Weighted clusters for the spin-1/2 Heisenberg model on the stacked checkerboard lattice, J = (1, 1, 1)

Spins 1/2 sit on the infinite stacked checkerboard lattice (identical layers directly above each other). Its 3D cell has two sites (A1, A2), and A2(1,0,0) is A2 shifted by (1,0,0) cells. Each cell's eight bonds form three symmetry classes:
class 1, J₁ = 1: A1–A2, A1–A2(1,0,0), A1–A2(0,1,0), A1–A2(1,1,0) (in a layer, making sheets)
class 2, J₂ = 1: A1–A1(0,1,0), A2–A2(1,0,0) (in a layer, making chains)
class 3, J₃ = 1: A1–A1(0,0,1), A2–A2(0,0,1) (between layers, making chains)
H = Σ J Sᵢ·Sⱼ counts each bond once, with ħ = 1. Bound the ground-state energy per site, e.

Bounds are rounded outwards (lower ones down, upper ones up), and a tiny safety margin can shift even round values. Unless stated otherwise, gaps and percentages come from the printed numbers.

Let c₁, c₂, c₃ be the means of ⟨S·S⟩ over each class. Then e = 2c₁ + c₂ + c₃. Adding angular momenta shows 4c₁ + 2c₂ + 2c₃ ≥ −5/2 on an eight-arm star. Multiplying by 0.5 gives e ≥ −1.2500.

Any state bounds e from above. These repeat a unit along the given cell vectors, perhaps with commuting or disjoint gates on top, so that interval arithmetic can evaluate them on the infinite lattice.
optimized unit | repeated by | e ≤
four unentangled spins | (1,0,0) (0,1,0) (0,0,2) | −0.5 + 10⁻⁶
four spins with 16 commuting gates exp(−iθSᶻSᶻ), one a bond, in local axes | (1,0,0) (0,1,0) (0,0,2) | −0.6734
one 16-site cluster | (2,0,0) (0,2,0) (0,0,2) | −0.6277
one 16-site cluster joined by four 4-site gates | (1,1,0) (1,−1,2) (1,−1,−2) | −0.6809

For Anderson's cluster bound, spread one cell's total couplings, 4 for c₁, 2 for c₂ and 2 for c₃, over the matching terms in a cluster, to make an operator W. Averaged over its symmetry copies, ⟨W⟩ = 2e in the ground state, so e ≥ λ/2 for its lowest eigenvalue λ. The weights can be tuned, and other terms added with weights that cancel over equivalent places, since neither changes that average. These are six of 48 clusters tried with tuned weights, each the best trade-off of bound and simplicity in its size range, except IV, picked as a weaker contrast:
I, a triangle with three of its 16 neighbours: A1, A2, A1(0,−1,0), A2(1,0,0), A2(0,0,1), A2(0,0,−1)
II, a triangle with five of its 16 neighbours: A1, A2, A1(0,−1,0), A2(1,0,0), A1(−1,0,0), A1(−1,−1,0), A2(0,0,1), A2(0,0,−1)
III, A1 with its eight neighbours and two further sites: A1, A1(0,0,1), A1(0,0,−1), A1(0,1,0), A1(0,−1,0), A2, A2(1,0,0), A2(0,1,0), A2(1,1,0), A1(1,0,0), A1(−1,0,0)
IV, a tetrahedron with eight of its 20 neighbours: A1, A2, A1(0,−1,0), A2(1,0,0), A1(0,0,1), A1(0,0,−1), A2(0,0,1), A2(0,0,−1), A1(0,−1,1), A1(0,−1,−1), A2(1,0,1), A2(1,0,−1)
V, A1 with its eight neighbours and four further sites: A1, A1(0,0,1), A1(0,0,−1), A1(0,1,0), A1(0,−1,0), A2, A2(1,0,0), A2(0,1,0), A2(1,1,0), A1(0,1,1), A1(0,1,−1), A1(0,−1,1), A1(0,−1,−1)
VI, a triangle with 13 of its 16 neighbours: A1, A2, A1(0,−1,0), A2(1,0,0), A2(0,1,0), A2(0,−1,0), A2(1,1,0), A2(1,−1,0), A1(0,1,0), A1(0,−2,0), A2(0,0,1), A2(0,0,−1), A1(0,0,1), A1(0,0,−1), A1(0,−1,1), A1(0,−1,−1)

The table has certified lower bounds on e, with the number of free weights in brackets. The gap is from a row's best bound to the best trial state's energy, relative to that energy's magnitude, 0.6809.
cluster | sites | bonds by class | equal weights | tuned weights | added pair terms | added four-site terms | gap | seconds
I | 6 | 4+2+2 | −1.0001 | −0.9362 (2) | none free | none free | 37% | <0.1
II | 8 | 6+3+2 | −1.0644 | −0.9200 (4) | −0.9155 (5) | −0.9121 (19) | 34% | 0.4
III | 11 | 12+4+2 | −1.1545 | −0.8459 (3) | −0.8456 (6) | −0.8450 (24) | 24% | 1
IV | 12 | 12+6+8 | −0.9441 | −0.9116 (2) | none free | −0.9094 (14) | 34% | 1
V | 13 | 8+8+6 | −1.0752 | −0.8442 (4) | −0.8333 (8) | −0.8310 (46) | 22% | 8
VI | 16 | 16+8+6 | −0.9340 | −0.8297 (11) | −0.8124 (27) | not run | 19% | 37
On VI, tuned weights close 41% of the gap from −0.9340 and added pair terms 6.8%. The 11 sites of III beat the 12 of IV by 0.0644.

Number the sites of VI from 1 to 16. Each row's terms share its weight evenly.
for | terms | equal weight | mean in a ground state of that W | tuned weight
c₁ | 1–2, 2–3 | 0.5 | −0.120 | 1.092
c₁ | 1–4, 3–4 | 0.5 | −0.128 | 0.997
c₁ | 1–5, 3–6 | 0.5 | −0.209 | 0.698
c₁ | 1–7, 3–8 | 0.5 | −0.017 | 0.7
c₁ | 5–9, 6–10 | 0.5 | −0.033 | 0.212
c₁ | 7–9, 8–10 | 0.5 | −0.409 | 0.212
c₁ | 11–13, 11–15, 12–14, 12–16 | 1 | −0.186 | 0.089
c₂ | 1–3 | 0.25 | −0.115 | 0.734
c₂ | 1–9, 3–10 | 0.5 | −0.157 | 0.69
c₂ | 2–4 | 0.25 | −0.074 | 0.282
c₂ | 5–7, 6–8 | 0.5 | −0.308 | 0.216
c₂ | 13–15, 14–16 | 0.5 | −0.252 | 0.078
c₃ | 1–13, 1–14, 3–15, 3–16 | 4/3 | −0.386 | 1.794
c₃ | 2–11, 2–12 | 2/3 | −0.455 | 0.206
Equal weights let c₁ be −0.409 on 7–9 but −0.017 on the equivalent 1–7. Tuning gives these two terms the weights 0.11 and 0.35, and both means become −0.155 in a mixture of the tuned W's lowest states. For total Sᶻ = 0, 1, 2, 3, 4, W's lowest levels are −1.6599, −1.6599, −1.6599, −1.6553, −1.6487, and no other sector goes below the least of them. With these rounded weights, interval Cholesky factorization proves W ≥ −1.6599, so e ≥ −0.8300. The table's −0.8297 comes from a separate certificate, with the weights tuned to seven decimals.

That optimum still tells apart operators that the lattice makes equivalent. Added terms equalize the sets (a) and (b) in turn, each the best of up to four tried, using six of the 16 further free weights.
set | added terms | mean just before its turn | weight
(a) | S·S on 1–15, 1–16, 3–13, 3–14 | 0.093 | 0.049
(a) | S·S on 4–11, 4–12 | 0.004 | −0.391
(a) | S·S on 9–13, 9–14, 10–15, 10–16 | 0.110 | 0.342
(b) | S·S on 1–11, 1–12, 3–11, 3–12 | 0.089 | −0.647
(b) | S·S on 2–13, 2–14, 2–15, 2–16 | 0.111 | 0.143
(b) | S·S on 4–13, 4–14, 4–15, 4–16 | 0.092 | −0.23
(b) | S·S on 5–13, 5–14, 6–15, 6–16 | 0.129 | 0.367
(b) | S·S on 7–13, 7–14, 8–15, 8–16 | 0.129 | 0.367
The 14 earlier weights are now 0.893, 1.114, 0.813, 0.813, 0.128, 0.128, 0.111, 0.86, 0.772, 0.163, 0.138, 0.067, 1.99, 0.01. With this rounding, W ≥ −1.6264, so e ≥ −0.8132, a gain of 0.0168. With unrounded weights, the two steps bring 26% and 74% of the gain. The table's −0.8124 comes from a separate certificate, with all 27 free weights tuned to seven decimals.

The best lower bound is the table's entry for VI with added pair terms, whose certificate isn't printed. So −0.8124 ≤ e ≤ −0.6809, which is 0.1809 to 0.3124 below the unentangled state's −0.5. Diagonalizing 18 sites with periods (1,0,2) (1,−1,−2) (0,2,−1) gives an uncertified −0.7244.
uncertified mean | optimum of cluster VI | best trial state | difference × coefficient in e
c₁ | −0.1586 | −0.0513 | 0.2146
c₂ | −0.1165 | −0.2821 | −0.1656
c₃ | −0.3787 | −0.2963 | 0.0824
The last column adds up to 0.1314, which differs from cluster VI's gap of 0.1315 owing to rounding.

Retuning cluster V, without added terms, at other values of J₃ gives these bounds, beside its uncertified means:
J₃ | e ≥ | c₁ | c₂ | c₃
0.25 | −0.6017 | −0.19 | −0.16 | −0.21
0.5 | −0.6667 | −0.18 | −0.16 | −0.30
0.75 | −0.7500 | −0.16 | −0.16 | −0.36
1.25 | −0.9449 | −0.15 | −0.12 | −0.41
1.5 | −1.0503 | −0.15 | −0.11 | −0.43
2 | −1.2708 | −0.14 | −0.10 | −0.45
Used as a trial state at another J₃, the original ground state has energy e + (c₃)(J₃ − 1), which can't be below that row's bound. Since e ≤ −0.6809, J₃ = 2 gives c₃ ≥ (−1.2708 + 0.6809)/1 ≥ −0.590 and J₃ = 0.25 gives c₃ ≤ (−0.6017 + 0.6809)/(−0.75) ≤ −0.105.